Raising a lower bound with dressed operators: one C–C σ bond and one lone pair of the molecule C=CC(F)=[SiH2] with its C2–C3 bond stretched to 2.75 Å

The molecule C₃H₅FSi (SMILES C=CC(F)=[SiH2], with its heavy atoms numbered from the left), with its C2–C3 bond stretched from 1.43 to 2.75 Å. We keep 4 electrons in 3 localized RHF/6-31G orbitals, and freeze the other 42. Filled in the mean field: 1 = p(F), 2 = σ(C2–C3). Empty: 3 = σ*(C2–C3).

Let a_p and b_p remove an up and a down electron from orbital p, and E_pq = a_p†a_q + b_p†b_q. Then H = Σ h_pq E_pq + ½ Σ (pq|rs) (E_pq E_rs − δ_qr E_ps) is defined by these rounded integrals, with h_pq = h_qp and (pq|rs) = (qp|rs) = (rs|pq). Any others are set to zero. That can drop small repulsion integrals, apart from their mean field, which we add to h. With that and the rounding, this H is only a model of the active space. Energies are in millihartree.
h11 = −2015, h22 = −1288, h33 = −1052, h12 = 101, h13 = 74, h23 = 168
(11|11) = 877, (11|22) = 252, (11|33) = 253, (22|22) = 406, (22|33) = 413, (33|33) = 476
(12|12) = 4, (13|13) = 20, (23|23) = 153
(11|12) = −15, (11|13) = −96, (11|23) = −69, (22|12) = −3, (22|13) = 21, (22|23) = −28, (33|12) = 5, (33|13) = 27, (33|23) = 33
(12|13) = 2, (12|23) = 21, (13|23) = 13

E₀ is the lowest energy of this finite-basis H for N↑ = 2 up and N↓ = 2 down electrons. Write u_p = a_p†a_p and d_p = b_p†b_p for the occupations. ⟨H⟩ is linear in the moments, the expectation values of normal-ordered products, which make up the reduced density matrices (RDMs). As H is real, we can take the state to be real, so that a product and its adjoint have the same moment. We also average every state over exchanging up and down, so that ⟨d1⟩ = ⟨u1⟩ and so on. Minimizing ⟨H⟩ over all values of the moments that meet a chosen set of necessary conditions is a semidefinite program, and gives a lower bound (the variational 2-RDM method, or bootstrap).

The N-representability conditions that we impose are:
- Sum rules: ⟨(N↑ − 2)X⟩ = ⟨(N↓ − 2)X⟩ = 0, where X is 1, a_p†a_q or b_p†b_q.
- Box bounds: a product of occupations has a moment between 0 and 1, and any other moment is within ±0.5.
- ⟨A†A⟩ ≥ 0 for each single operator A that is a product of one or two creators or annihilators.
- The square O†O has ⟨O†O⟩ ≥ 0 for every real combination O of the operators in a chosen basis, so that their moment matrix ⟨A†B⟩ is positive semidefinite. It has a block for each way of changing N↑ and N↓, up to exchanging them: a†a (with b†b and 1), a†b, aa, ba, a†a†, a†b†, a and a†. Complete blocks give the P (pair), Q (hole pair) and G (particle–hole) conditions. With only two holes, Q alone would already be exact.

This H is small enough to diagonalize, so we do that first. To make a trial state, we take the main kets of the exact lowest state, and optimize and round their amplitudes. This trial state, which we don't normalize, gives an upper bound. In its kets, pq creates the singlet pair a_p†b_q† + a_q†b_p†, and pp creates a_p†b_p†.
ψ = 200|11 22⟩ − 59|11 33⟩ + 9|12 33⟩ + 8|11 23⟩ − 3|22 33⟩
Its energy is U ≈ −4369.556, and its correlation energy, counted from its first ket, is 47. The orbitals hold 2.00, 1.83 and 0.17 electrons. By the gap we mean U minus the lower bound, and by a gain or loss a rise or fall of the lower bound. We also solve with complete blocks beforehand, and use that bound and E₀ to judge our progress and decide when to stop.

We start with an empty basis. The bound is then −5618.

The solver's cost grows with the size of the moment matrix, so here we add dressed operators: fixed combinations of up to 5 terms, each of which takes only one row. To find candidates, we take the matrix that each block would have if it were complete, as 1 − θ times its value at the minimizer plus θ times its value in ψ. We search it for small submatrices with a negative eigenvalue, and round the lowest eigenvectors of the most promising. There are three ways to use each: imposing only its own square, adding it to the basis as one operator, so that it can mix with the others in its block, and adding each of its terms separately. Each way includes the one before. At each step we try each candidate as one operator, and keep the one that gains most. Afterwards we compare the three ways for the winner and a random sample of the others. Choices are made before rounding, and ties or very near ties are broken arbitrarily. Gains, losses and computed bounds follow from the rounded gaps, so a very small gain or loss shows as zero. Moments, matrix entries, weights and other diagnostics are each rounded from unrounded values, so they can disagree in the last digits, or show as zero when small. Numbers are computed in floating point unless they are called proved. Proved bounds are rounded outwards, and the windows between them come from the printed numbers, as do percentages. By the minimizer we mean the optimal moments, taken near their analytic centre if they aren't unique.

The dual solution is a certificate: it writes ⟨H⟩ as the bound plus nonnegative terms, such as weighted squares. A term's slack is its value in ψ, so the slacks add up to the gap and show where the bound, or ψ, falls short. In a tight certificate, an operator's square can therefore have a large weight only if the operator nearly annihilates ψ. A certificate's split into squares isn't unique, so squares that we quote in different places can come from different splits.

Step 1. The gap is 1248. We try 21 candidates, and show 5.
The off-diagonal moments that lower the minimizer's energy most, relative to ψ, are ⟨a1†a2⟩ = −0.5 (−0.01 in ψ; coefficient 404 in ⟨H⟩, counting every term with this moment), ⟨d1a1†a3⟩ = 0.5 (0.00 in ψ; coefficient −384 in ⟨H⟩), ⟨a2†a3⟩ = −0.25 (0.03 in ψ; coefficient 672 in ⟨H⟩) and ⟨a2†b3†b2a3⟩ = −0.5 (0.00 in ψ; coefficient 306 in ⟨H⟩).
The minimizer has ⟨d1a1†a3⟩ = 0.5 (0.00 in ψ; coefficient −384 in ⟨H⟩) and ⟨d1a2†a3⟩ = 0.5 (0.03 in ψ; coefficient −276 in ⟨H⟩). For A = a1†b3, B = a1†b1 and C = a1†b2,
⟨A†A⟩ = ⟨u3⟩ − ⟨u1d3⟩ = 0
⟨A†B⟩ = ⟨a1†a3⟩ − ⟨d1a1†a3⟩ = −0.75, ⟨B†B⟩ = ⟨u1⟩ − ⟨u1d1⟩ = 0
⟨A†C⟩ = ⟨a2†a3⟩ − ⟨d1a2†a3⟩ = −0.75, ⟨B†C⟩ = ⟨a1†a2⟩ − ⟨d1a1†a2⟩ = −0.5, ⟨C†C⟩ = ⟨u2⟩ − ⟨u1d2⟩ = 0
So O = A + 0.9B + 0.9C has ⟨O†O⟩ = −3.5, against less than 0.01 in ψ.
θ | O | ⟨O†O⟩ | in ψ | gain from its square | as one operator | as separate terms
0 | a1†b3 + 0.9 a1†b1 + 0.9 a1†b2 | −3.5 | <0.01 | 400 | 400 | 497
0.7 | a3a2 + 0.8 a3a1 | −0.80 | 0.035 | 150 | 150 | 150
0.7 | b3a2 + b2a3 + 0.9 b3a1 + 0.9 b1a3 + 0.9 b3a3 | −8.8 | 0.12 | 235 | 235 | 530
0.7 | a1†b1† − 0.9 a1†b3† − 0.9 a3†b1† | −3.5 | <0.01 | 283 | 283 | 370
0.7 | a1† − 0.8 a2† | −0.80 | 0.035 | 150 | 150 | 150
We keep a1†b3 + 0.9 a1†b1 + 0.9 a1†b2. Since a1†b2 puts an electron into the nearly full p(F), it nearly annihilates ψ, and its square averages to only 0.0002 there.

Step 2. The gap is 848. We try 27 candidates, and show 6.
Terms with most slack, taking at most one from each block: 332(0.5 + ⟨d1a1†a2⟩) has 162; 306(0.5 + ⟨a2†b3†b2a3⟩) has 153.
Off the diagonal, the energy is lowered most by ⟨d1a1†a3⟩ = 0.5 (0.00 in ψ; coefficient −384 in ⟨H⟩), ⟨a2†a3⟩ = −0.25 (0.03 in ψ; coefficient 672 in ⟨H⟩) and ⟨a2†b3†b2a3⟩ = −0.5 (0.00 in ψ; coefficient 306 in ⟨H⟩).
The minimizer has ⟨a2†a3⟩ = −0.25 (0.03 in ψ; coefficient 672 in ⟨H⟩), ⟨a1†a3⟩ = −0.25 (0.00 in ψ; coefficient 296 in ⟨H⟩), ⟨a1†a2⟩ = 0.06 (−0.01 in ψ; coefficient 404 in ⟨H⟩), ⟨u1⟩ = 1, ⟨u2⟩ = 1 and ⟨u3⟩ = 0. For O = a1† + a2† − 0.4 a3†,
⟨O†O⟩ = [1 − ⟨u1⟩] + [1 − ⟨u2⟩] + 0.16[1 − ⟨u3⟩] − 2⟨a1†a2⟩ + 0.8⟨a1†a3⟩ + 0.8⟨a2†a3⟩ = 0.00 + 0.00 + 0.16 − 0.12 − 0.20 − 0.20 = −0.36, against 0.28 in ψ.
θ | O | ⟨O†O⟩ | in ψ | gain from its square | as one operator | as separate terms
0.7 | a1†a2 + a1†a3 + 0.8 b1†b2 + 0.8 b1†b3 + 0.7 b2†b3 | −4.7 | 0.06 | 16 | 16 | 97
0.7 | a1†a3 + 0.7 b1†b2 + 0.7 b1†b3 | −1.4 | <0.01 | 8 | 8 | 24
0 | a2†b2 − a3†b3 | −1.0 | 0.01 | 153 | 179 | 211
0 | a2†b2† − 0.9 a2†b3† − 0.9 a3†b2† | −3.5 | 0.05 | 237 | 237 | 324
0 | a1† + a2† − 0.4 a3† | −0.36 | 0.28 | 1 | 1 | 47
0.7 | a1† + 0.2 a2† − 0.1 a3† | −0.072 | 0.020 | 1 | 1 | 47
We keep a2†b2† − 0.9 a2†b3† − 0.9 a3†b2†.

Step 3. The gap is 611. We try 23 candidates, and show 5.
Slack in each block or other part of the certificate, leaving out any that rounds to zero: box bounds 581, single operators 25, a†b 1, a†b† 4.
Terms with most slack: 332(0.5 + ⟨d1a1†a2⟩) has 162; 174(0.5 + ⟨a2†b3†b2a3⟩) has 87; 306(0.5 + ⟨a2†b2†b3a3⟩) has 71.
Off the diagonal, the energy is lowered most by ⟨d1a1†a3⟩ = 0.5 (0.00 in ψ; coefficient −384 in ⟨H⟩), ⟨a2†b3†b2a3⟩ = −0.5 (0.00 in ψ; coefficient 306 in ⟨H⟩), ⟨a1†a3⟩ = −0.25 (0.00 in ψ; coefficient 296 in ⟨H⟩) and ⟨a2†b2†b3a3⟩ = −0.5 (−0.27 in ψ; coefficient 306 in ⟨H⟩).
The minimizer has ⟨d1a1†a2⟩ = −0.5 (−0.01 in ψ; coefficient −60 in ⟨H⟩), ⟨u1⟩ = 1, ⟨u1d1⟩ = 1 and ⟨u1d2⟩ = 1. For O = a1†b1 − a2†b1,
⟨O†O⟩ = [⟨u1⟩ − ⟨u1d1⟩] + [⟨u1⟩ − ⟨u1d2⟩] + 2⟨d1a1†a2⟩ = 0.00 + 0.00 − 1.00 = −1.00, against 0.06 in ψ.
θ | O | ⟨O†O⟩ | in ψ | gain from its square | as one operator | as separate terms
0 | b2†b1 + 0.7 a1†a3 + 0.7 a2†a3 | −1.4 | 0.14 | 8 | 8 | 46
0.7 | a1†b1 + a1†b3 − 0.9 a2†b2 − 0.8 a2†b1 | −5.6 | 0.03 | 68 | 76 | 256
0 | a1†b1 − a2†b1 | −1.0 | 0.06 | 166 | 176 | 189
0 | a3a2 − 0.2 a2a1 | −0.060 | 0.038 | 1 | 1 | 2
0 | a3 + 0.2 a1 | −0.060 | 0.12 | 1 | 1 | 2
We keep a1†b1 − a2†b1.

Step 4. The gap is 435. We try 22 candidates, and show 6.
Off the diagonal, the energy is lowered most by ⟨d1a1†a3⟩ = 0.5 (0.00 in ψ; coefficient −384 in ⟨H⟩), ⟨a2†b3†b2a3⟩ = −0.5 (0.00 in ψ; coefficient 306 in ⟨H⟩), ⟨a2†b2†b3a3⟩ = −0.5 (−0.27 in ψ; coefficient 306 in ⟨H⟩) and ⟨a1†a3⟩ = −0.22 (0.00 in ψ; coefficient 296 in ⟨H⟩).
The minimizer has ⟨u3a1†a2⟩ = 0.5 (−0.01 in ψ; coefficient −32 in ⟨H⟩), ⟨d3a1†a2⟩ = 0.5 (−0.01 in ψ; coefficient 20 in ⟨H⟩), ⟨a1†b2†b1a2⟩ = −0.5 (0.00 in ψ; coefficient 8 in ⟨H⟩), ⟨u1⟩ = 1, ⟨u3⟩ = 0 and ⟨u1u2⟩ = 1. For O = a2†a1 − u3 + b2†b1,
⟨O†O⟩ = 2[⟨u1⟩ − ⟨u1u2⟩] + ⟨u3⟩ − 2⟨u3a1†a2⟩ + 2⟨a1†b2†b1a2⟩ − 2⟨d3a1†a2⟩ = 0.00 + 0.00 − 1.00 − 1.00 − 1.00 = −3.00, against 0.31 in ψ.
θ | O | ⟨O†O⟩ | in ψ | gain from its square | as one operator | as separate terms
0 | a2†a1 − u3 + b2†b1 | −3.0 | 0.31 | 3 | 3 | 23
0 | a2†b2 − a3†b3 | −1.0 | 0.01 | 84 | 121 | 158
0 | a1†b1 + a1†b3 − 0.9 a2†b2 | −3.2 | 0.01 | 26 | 32 | 80
0.7 | b3a3 + 0.8 b3a1 + 0.8 b1a3 + 0.5 b2a2 | −3.3 | 0.14 | 31 | 31 | 140
0 | b3a2 + b2a3 − b3a3 − 0.6 b1a1 | −4.4 | 0.48 | 25 | 25 | 125
0 | a1† + a2† | −1.0 | 0.11 | 3 | 3 | 3
We keep a2†b2 − a3†b3.

Step 5. The gap is 314. We try 23 candidates, and show 6.
Terms with most slack: 306(0.5 + ⟨a2†b2†b3a3⟩) has 71; 108(0.5 + ⟨a1†b2†b3a2⟩) has 54; 84(0.5 + ⟨a1†b3†b2a2⟩) has 42.
Off the diagonal, the energy is lowered most by ⟨d1a1†a3⟩ = 0.5 (0.00 in ψ; coefficient −384 in ⟨H⟩), ⟨a2†b3†b2a3⟩ = −0.5 (0.00 in ψ; coefficient 306 in ⟨H⟩), ⟨a2†b2†b3a3⟩ = −0.5 (−0.27 in ψ; coefficient 306 in ⟨H⟩) and ⟨a1†a2⟩ = −0.12 (−0.01 in ψ; coefficient 404 in ⟨H⟩).
The minimizer has ⟨d1a1†a3⟩ = 0.5 (0.00 in ψ; coefficient −384 in ⟨H⟩), ⟨a1†b3†b1a3⟩ = −0.5 (0.00 in ψ; coefficient 40 in ⟨H⟩), ⟨u3⟩ = 0.5 (0.08 in ψ), ⟨u1⟩ = 1, ⟨u1d1⟩ = 1, ⟨u1d3⟩ = 0.5 and ⟨a1†a3⟩ = −0.11. For O = a1†b1† − 0.9 a1†b3† − 0.9 a3†b1†,
⟨O†O⟩ = [1 − 2⟨u1⟩ + ⟨u1d1⟩] + 1.62[1 − ⟨u1⟩ − ⟨u3⟩ + ⟨u1d3⟩] − 3.6[⟨d1a1†a3⟩ − ⟨a1†a3⟩] + 1.62⟨a1†b3†b1a3⟩ = 0.00 + 0.00 − 2.20 − 0.81 = −3.01, against less than 0.01 in ψ.
θ | O | ⟨O†O⟩ | in ψ | gain from its square | as one operator | as separate terms
0.7 | a2†b3 + 0.9 a1†b3 − 0.7 a1†b2 − 0.5 a3†b2 − 0.4 a3†b1 | −4.2 | 0.13 | 56 | 76 | 286
0 | a1†b3 − 0.6 a2†b2 | −0.42 | 0.005 | 37 | 70 | 88
0 | b2a2 + b3a3 + 0.8 b1a2 + 0.7 b2a1 + 0.7 b3a1 | −5.7 | 1.4 | 23 | 23 | 140
0 | a1†b1† − 0.9 a1†b3† − 0.9 a3†b1† | −3.0 | <0.01 | 34 | 34 | 50
0 | a1†b2† + 0.6 a2†b3† | −0.42 | 0.004 | 37 | 40 | 54
0 | a2†b1† + 0.6 a3†b2† | −0.42 | 0.004 | 37 | 40 | 54
We keep a2†b3 + 0.9 a1†b3 − 0.7 a1†b2 − 0.5 a3†b2 − 0.4 a3†b1. To see why a2†b3 and a3†b2 go together, note that a2†b3|11 33⟩ = −a3†b2|11 22⟩. These kets have amplitudes −59 and 200 in ψ, so they cancel in a2†b3 − 0.29 a3†b2. Its square averages to 0.0019 in ψ, against 0.081 for a2†b3 alone.

Step 6. The gap is 237.5. We try 27 candidates, and show 5.
The minimizer has ⟨a1†a3⟩ = −0.48 (0.00 in ψ; coefficient 296 in ⟨H⟩), ⟨u1⟩ = 1 and ⟨u3⟩ = 0. For O = a3 + 0.4 a1,
⟨O†O⟩ = ⟨u3⟩ + 0.16⟨u1⟩ + 0.8⟨a1†a3⟩ = 0.00 + 0.16 − 0.38 = −0.22, against 0.24 in ψ.
θ | O | ⟨O†O⟩ | in ψ | gain from its square | as one operator | as separate terms
0 | a1†b3 − a2†b2 | −1.0 | 0.01 | 44.6 | 82.1 | 105.2
0 | a3a2 − 0.6 a3a1 − 0.5 a2a1 | −0.40 | 0.29 | 14.4 | 14.4 | 26.6
0 | b3a1 + b1a3 + 0.6 b1a1 | −1.8 | 0.52 | 14.8 | 14.8 | 21.1
0.7 | b3a1 + 0.9 b3a2 + 0.5 b1a3 + 0.3 b2a1 + 0.3 b1a2 | −2.3 | 0.27 | 17.4 | 17.4 | 39.0
0 | a3 + 0.4 a1 | −0.22 | 0.24 | 3.8 | 3.8 | 3.9
We keep a1†b3 − a2†b2. Since a1†b3 puts an electron into the nearly full p(F), it nearly annihilates ψ, and its square averages to only 0.0021 there.

Step 7. The gap is 155.4. We try 26 candidates, and show 5.
Slack by part: box bounds 117, single operators 20, a†b 15, a†b† 3.
θ | O | ⟨O†O⟩ | in ψ | gain from its square | as one operator | as separate terms
0.7 | b1†b3 − 0.9 a1†a2 − 0.5 a2†a1 − 0.5 d3 − 0.4 b2†b3 | −2.2 | 0.03 | 6.9 | 6.9 | 45.1
0.7 | a1†a2 − b1†b3 | −1.0 | <0.01 | 3.5 | 3.5 | 3.5
0.7 | a1†b3 − a2†b3 − 0.7 a1†b2 + 0.5 a3†b2 − 0.3 a3†b1 | −2.9 | 0.16 | 29.1 | 110.6 | 154.8
0.7 | b3a3 + 0.5 b2a2 − 0.4 b3a2 | −0.71 | 0.037 | 35.5 | 35.5 | 99.7
0.7 | a1†b2† − a3†b1† | −1.0 | <0.01 | 3.5 | 4.2 | 13.9
We keep a1†b3 − a2†b3 − 0.7 a1†b2 + 0.5 a3†b2 − 0.3 a3†b1.

Step 8. The gap is 44.8. We try 26 candidates, and show 5.
Slack by part: box bounds 8.4, single operators 5.8, a†b 27.4, a†b† 3.2.
The minimizer has ⟨a1†b3†b1a3⟩ = −0.37 (0.00 in ψ; coefficient 40 in ⟨H⟩), ⟨d1a1†a3⟩ = −0.5 (0.00 in ψ; coefficient −384 in ⟨H⟩), ⟨a1†a3⟩ = −0.24 (0.00 in ψ; coefficient 296 in ⟨H⟩), ⟨u1⟩ = 1, ⟨u3⟩ = 0 and ⟨u1u3⟩ = 0. For O = a1†a3 + 0.9 b1†b3 + 0.5 d1,
⟨O†O⟩ = 1.81[⟨u3⟩ − ⟨u1u3⟩] + 0.25⟨u1⟩ + 1.8⟨a1†b3†b1a3⟩ + ⟨d1a1†a3⟩ + 0.9⟨a1†a3⟩ = 0.00 + 0.25 − 0.67 − 0.50 − 0.22 = −1.14, against 0.25 in ψ.
θ | O | ⟨O†O⟩ | in ψ | gain from its square | as one operator | as separate terms
0 | a1†a3 + 0.9 b1†b3 + 0.5 d1 | −1.1 | 0.25 | 5.1 | 5.1 | 8.7
0 | a1†b1 − a3†b3 − 0.6 a3†b1 | −1.6 | 0.33 | 5.2 | 12.7 | 14.5
0 | a1†b1 − a3†b3 + 0.6 a1†b2 − 0.6 a3†b1 | −2.2 | 0.33 | 5.7 | 13.8 | 14.5
0.7 | a1† − 0.6 a2† − 0.1 a3† | −0.26 | 0.022 | 9.7 | 9.7 | 12.2
0.7 | a1† − 0.6 a2† | −0.21 | 0.017 | 7.5 | 7.5 | 7.5
We keep a1†b1 − a3†b3 + 0.6 a1†b2 − 0.6 a3†b1.

Step 9. The gap is 31.0. We try 12 candidates, and show 6.
Slack by part: box bounds 0.9, single operators 3.4, a†b 23.7, a†b† 3.0.
Off the diagonal, the energy is lowered most by ⟨a2†a3⟩ = 0.002 (0.026 in ψ; coefficient 672 in ⟨H⟩), ⟨a1†a3⟩ = −0.012 (−0.002 in ψ; coefficient 296 in ⟨H⟩) and ⟨a1†b3†b2a2⟩ = −0.014 (0.000 in ψ; coefficient 84 in ⟨H⟩).
The minimizer has ⟨u2⟩ = 0.998 (0.92 in ψ), ⟨u3⟩ = 0.00, ⟨u2d2⟩ = 0.997, ⟨u3d3⟩ = 0 and ⟨a2†b2†b3a3⟩ = −0.25. For O = a2†b2† + 0.2 a3†b3†,
⟨O†O⟩ = [1 − 2⟨u2⟩ + ⟨u2d2⟩] + 0.04[1 − 2⟨u3⟩ + ⟨u3d3⟩] + 0.4⟨a2†b2†b3a3⟩ = 0.001 + 0.040 − 0.100 = −0.059, against 0.0082 in ψ.
θ | O | ⟨O†O⟩ | in ψ | gain from its square | as one operator | as separate terms
0.7 | a2†b3 + 0.3 a1†b1 − 0.3 a3†b2 | −0.070 | 0.0020 | 8.1 | 17.6 | 30.4
0.7 | a2†b3 − 0.3 a3†b2 | −0.060 | 0.0019 | 10.4 | 24.3 | 30.4
0 | a3a2 − 0.01 a2a1 | −0.00014 | 0.0021 | 0.0 | 0.0 | 0.0
0.7 | b3a3 + 0.3 b2a2 | −0.060 | 0.0039 | 9.6 | 9.6 | 10.3
0 | a2†b2† + 0.2 a3†b3† | −0.059 | 0.0082 | 6.8 | 6.8 | 16.3
0.7 | a2†b2† + 0.3 a3†b3† | −0.060 | <0.0001 | 10.4 | 10.4 | 16.3
We keep a2†b3 − 0.3 a3†b2.

Step 10. The gap is 6.72. We try 21 candidates, and show 4.
Terms with most slack: the square of a1†b1 − 0.97 a2†b1 + 0.87 a2†b3 + 0.78 a2†b2 + … with weight 72 has 5.2.
The minimizer has ⟨a1†a2⟩ = −0.043 (−0.013 in ψ; coefficient 404 in ⟨H⟩), ⟨u1⟩ = 1.000 and ⟨u2⟩ = 0.89. For O = a1† − 0.3 a2†,
⟨O†O⟩ = [1 − ⟨u1⟩] + 0.09[1 − ⟨u2⟩] + 0.6⟨a1†a2⟩ = 0.0000 + 0.0099 − 0.0258 = −0.0159, against 0.0019 in ψ.
θ | O | ⟨O†O⟩ | in ψ | gain from its square | as one operator | as separate terms
0.7 | a1†a2 − b1†b2 + 0.6 u3 − 0.6 d3 | −0.090 | 0.0015 | 5.35 | 5.35 | 5.37
0.7 | a1†a2 − 0.9 b1†b2 − 0.1 b2†b1 | −0.034 | 0.0004 | 3.02 | 3.02 | 3.31
0 | a1†b1 − 0.8 a1†b2 − 0.6 a1†b3 − 0.5 a2†b1 | −0.085 | 0.0083 | 3.15 | 6.17 | 6.17
0 | a1† − 0.3 a2† | −0.016 | 0.0019 | 2.85 | 2.85 | 2.86
We keep a1†b1 − 0.8 a1†b2 − 0.6 a1†b3 − 0.5 a2†b1.

Step 11. The gap is 0.553. We try 7 candidates, and show 5.
Slack by part: single operators 0.09, a†b 0.46.
Terms with most slack: the square of a1†b3 − 0.53 a1†b2 − 0.34 a2†b3 + 0.31 a1†b1 + … with weight 536 has 0.36; the square of a1†b1† with weight 422 has 0.09.
The minimizer has ⟨u3a1†a2⟩ = −0.0151 (−0.0127 in ψ; coefficient −32 in ⟨H⟩). For A = a1†a3, B = a2†a3, C = b3†b2 and D = d2,
⟨A†A⟩ = ⟨u3⟩ − ⟨u1u3⟩ = 0.00342
⟨A†B⟩ = −⟨u3a1†a2⟩ = 0.015124, ⟨B†B⟩ = ⟨u3⟩ − ⟨u2u3⟩ = 0.08332
⟨A†C⟩ = ⟨a1†b2†b3a3⟩ = −0.04374, ⟨B†C⟩ = ⟨a2†b2†b3a3⟩ = −0.26927, ⟨C†C⟩ = ⟨u2⟩ − ⟨u2u3⟩ = 0.9133
⟨A†D⟩ = ⟨d2a1†a3⟩ = 0.0091, ⟨B†D⟩ = ⟨d2a2†a3⟩ = 0.0371, ⟨C†D⟩ = 0, ⟨D†D⟩ = ⟨u2⟩ = 0.92
So O = A − 0.73B − 0.17C + 0.02D has ⟨O†O⟩ = −0.00018, against 0.00041 in ψ.
θ | O | ⟨O†O⟩ | in ψ | gain from its square | as one operator | as separate terms
0 | a1†a3 − 0.7 a2†a3 − 0.15 b3†b2 − 0.04 b2†b1 + 0.02 d2 | −0.00027 | 0.00066 | 0.014 | 0.014 | 0.024
0 | a1†a3 − 0.73 a2†a3 − 0.17 b3†b2 + 0.02 d2 | −0.00018 | 0.00041 | 0.006 | 0.006 | 0.007
0 | a2†b2† + 0.3 a3†b3† | −0.0010 | 0.00002 | 0.250 | 0.332 | 0.334
0 | a1†b1† + 0.03 a3†b3† | −0.00091 | 0.00021 | 0.217 | 0.504 | 0.510
0 | a1†b1† − 0.8 a2†b3† | −0.0066 | 0.00026 | 0.198 | 0.245 | 0.254
We keep a1†b1† + 0.03 a3†b3†. Note that a1†b1†|22 33⟩ = a3†b3†|11 22⟩. These kets have amplitudes −3 and 200 in ψ, so they cancel in a1†b1† + 0.015 a3†b3†. Its square averages to 0 in ψ, against 0.00021 for a1†b1† alone.

With 11 dressed operators, the bound is −4369.605 and the gap is 0.049. We stop here, because the gap meets our target of 0.306. We did try 6 more candidates, which would have gained up to 0.006, but we leave them out. The operators' squares alone would leave a gap of 187.2, and their separate terms (14 operators) would leave 0.043.
For comparison, a greedy search with up to 11 plain operators picks these, with the gap after each: a1†b1 and a1†b3 → 898; a1†b2, a2†b2 and a2†b3 → 371; a3†b3 → 162.4; a3†b2 → 30.8; a3†b1 → 5.41; a2†b1 → 0.553; a1†b1† and a3†b3† → 0.189.

Completing every block, which gives all of P, Q and G, would leave a gap of 0.043. Adding the T1 and T2 conditions as well, ⟨O†O + OO†⟩ ≥ 0 for every cubic O, would leave 0.043.

The sum-of-squares certificate for the conditions that we chose, rounded to rational numbers and verified in exact arithmetic, proves E₀ ≥ −4369.605. These are some of its main squares:
weight | operator | slack
553 | a1†b2 − 0.24 a3†b3 + 0.17 a1†b3 − 0.1 a2†b2 + … | 0.023
540 | a1†b3 + 0.31 a2†b3 − 0.31 a2†b2 + 0.29 a1†b1 + … | 0.005
497 | a2†b3 − 0.56 a1†b3 − 0.48 a3†b3 − 0.25 a3†b2 + … | 0.003
394 | a1†b1† + 0.06 a2†b2† − 0.05 a2†b3† − 0.05 a3†b2† + … | 0.002
229 | a3†b3 − 0.95 a1†b3 − 0.61 a2†b2 + 0.43 a1†b2 + … | 0.016
6.4 | a2†b2 − 0.73 a1†b2 − 0.64 a1†b1 + 0.42 a3†b3 + … | 0.0004

With the trial state, we have proved −4369.605 ≤ E₀ ≤ −4369.555, a window of 0.050, or 0.11% of ψ's correlation energy. Our earlier diagonalization gave E₀ ≈ −4369.598, so the lower bound is off by 0.007 and the upper by 0.043.